Free energy of the spin-½ compass–Heisenberg model on the square lattice with two types of bond at T = 12

The infinite square lattice has a site at each integer (x,y). Sites that differ by (1,0) share a bond of type 1, and those that differ by (0,1) share a bond of type 2. Each site has Pauli matrices X, Y, Z, and H is the sum of −5 XᵢXⱼ − YᵢYⱼ − ZᵢZⱼ over bonds of type 1 and −XᵢXⱼ − 5 YᵢYⱼ − ZᵢZⱼ over bonds of type 2. Bound f = −T ln tr e^(−H/T) per site.

Bounds are rounded outwards (lower ones down, upper ones up). Gaps and their scale Δ come from the printed numbers, and Δ is rounded up.

Cover the lattice with copies of a tile of N sites. The product of their Gibbs states gives Nf ≤ −T ln tr e^(−H_tile/T) + ⟨cut bonds⟩ (Gibbs–Bogoliubov). For a lower bound, put bonds related by H's symmetries in one class, and divide each coupling in the tile by the share of its class that the tiles keep. H is then the mean of that tiling's symmetric images, and as f is concave in H, Nf is at least the scaled tile's free energy.

The tile 1 = (0,0), 2 = (0,1), repeated by (1,0) and (0,2), has these levels.
even number of ↓: on ↑↑, ↓↓, [−1, 4; 4, −1] gives −5, 3
odd number of ↓: on ↑↓, ↓↑, [1, −6; −6, 1] gives −5, 7
The trace is 2e^(5/12) + e^(−1/4) + e^(−7/12) ≈ 4.3706, and the cut bonds average zero, so f ≤ −8.8494. Scaling 1–2 by 4 makes the trace 2e^(5/3) + e^(−1) + e^(−7/3) ≈ 11.0538, so f ≥ −14.4167.

The tile 1 = (0,−1), 2 = (0,0), 3 = (0,1), repeated by (1,0) and (0,3), has these levels.
even number of ↓: on ↑↑↑, ↑↓↓, ↓↑↓, ↓↓↑, [−2, 4, 0, 4; 4, 0, −6, 0; 0, −6, 2, −6; 4, 0, −6, 0] gives −10, 5 − √33, 0, 5 + √33
odd number of ↓: on ↑↑↓, ↑↓↑, ↓↑↑, ↓↓↓, [0, −6, 0, 4; −6, 2, −6, 0; 0, −6, 0, 4; 4, 0, 4, −2] gives −10, 5 − √33, 0, 5 + √33
The trace is 2e^(5/6) + 2e^(0.06205) + 2 + 2e^(−0.89538) ≈ 9.5469, so f ≤ −9.0248. Scaling 1–2, 2–3 by 3 makes the trace 2e^(5/2) + 2e^(0.18614) + 2 + 2e^(−2.6861) ≈ 28.9105, so f ≥ −13.4569.

The tile 1 = (0,−1), 2 = (1,−1), 3 = (0,0), 4 = (1,0), repeated by (2,0) and (0,2), has these levels.
even number of ↓: 2 − 2√73, −2 − 2√33, −4, 0 (×2), 4, −2 + 2√33, 2 + 2√73
odd number of ↓: −12 (×2), −8 (×2), 8 (×2), 12 (×2)
The trace is e^(1.26) + e^(1.12) + 2e^(1) + 2e^(2/3) + e^(1/3) + … ≈ 22.4575, so f ≤ −9.3348. Scaling 1–2, 1–3, 2–4, 3–4 by 2 makes the trace e^(2.51) + e^(2.25) + 2e^(2) + 2e^(4/3) + e^(2/3) + … ≈ 49.7047, so f ≥ −11.7183.

These are the bounds from the most compact tiles found, with times that leave out that search.
N | bonds kept | f ≥ | f ≤ | time
2 | 1 of 4 | −14.4167 | −8.8494 | <0.01 s
3 | 2 of 6 | −13.4569 | −9.0248 | <0.01 s
4 | 4 of 8 | −11.7183 | −9.3348 | <0.01 s
6 | 7 of 12 | −11.3619 | −9.4968 | 0.01 s
8 | 10 of 16 | −11.2107 | −9.5779 | 0.03 s
9 | 12 of 18 | −11.0563 | −9.6548 | 0.09 s

Now order the sites by y, then x. Give each a shield, a few earlier sites, and let h be its bonds to earlier sites. By strong subadditivity, f is at least the mean over sites of ⟨h⟩ − T[S(site and shield) − S(shield)]. Each term alone is at least −T ln λmax(R), where R is e^(−h/T) traced over the site.
(0,0) has the earlier neighbours (−1,0), (0,−1), and R has eigenvalues 2.240, 2.388 (×2), 2.493. Its shield then grows by (1,−1), (2,−1), (3,−1), (−2,0).
So −12 ln(2.493) gives f ≥ −10.97. The Markov entropy decomposition instead minimizes that mean over density matrices that agree wherever their images under H's symmetries overlap, with shields grown to k sites. Its gap to the best tiling's f ≤ −9.6548 is given relative to Δ = 2.05, the most that the best lower bound lets f lie below −T ln 2.
k | unknown averages | f ≥ | gap/Δ | time
2 | 5 | −10.5355 | 43% | 0.03 s
3 | 23 | −10.3727 | 35% | 0.03 s
4 | 107 | −10.3693 | 35% | 0.1 s
5 | 473 | −10.3650 | 35% | 2 s
6 | 1589 | −10.3605 | 34% | 110 s

These are some uncertified averages in the density matrices that attain those bounds, with a dash where none of them holds the sites.
average | k = 2 | k = 3 | k = 6
⟨XX⟩ on (0,0), (1,0) | 0.366 | 0.357 | 0.356
⟨YY⟩ on (0,0), (1,0) | 0.198 | 0.086 | 0.072
⟨ZZ⟩ on (0,0), (1,0) | 0.026 | 0.041 | 0.041
⟨XX⟩ on (0,0), (1,−1) | 0.392 | 0.086 | 0.061
⟨XX⟩ on (−1,0), (1,−1) | – | 0.167 | 0.070

With translations as the only lattice symmetry, k = 4 gives −10.3819. For comparison, the high-temperature series −T ln 2 − 27T⁻¹ + 10T⁻² + (1079/2)T⁻³ is no bound. It is set beside the bounds on f here.
T | k = 4 ≥ | tiles ≤ | series
48 | −33.828 | −33.640 | −33.824
24 | −17.725 | −17.356 | −17.704
12 | −10.370 | −9.654 | −10.186
6 | −7.633 | −6.363 | −5.883
3 | −6.980 | −5.148 | 10.013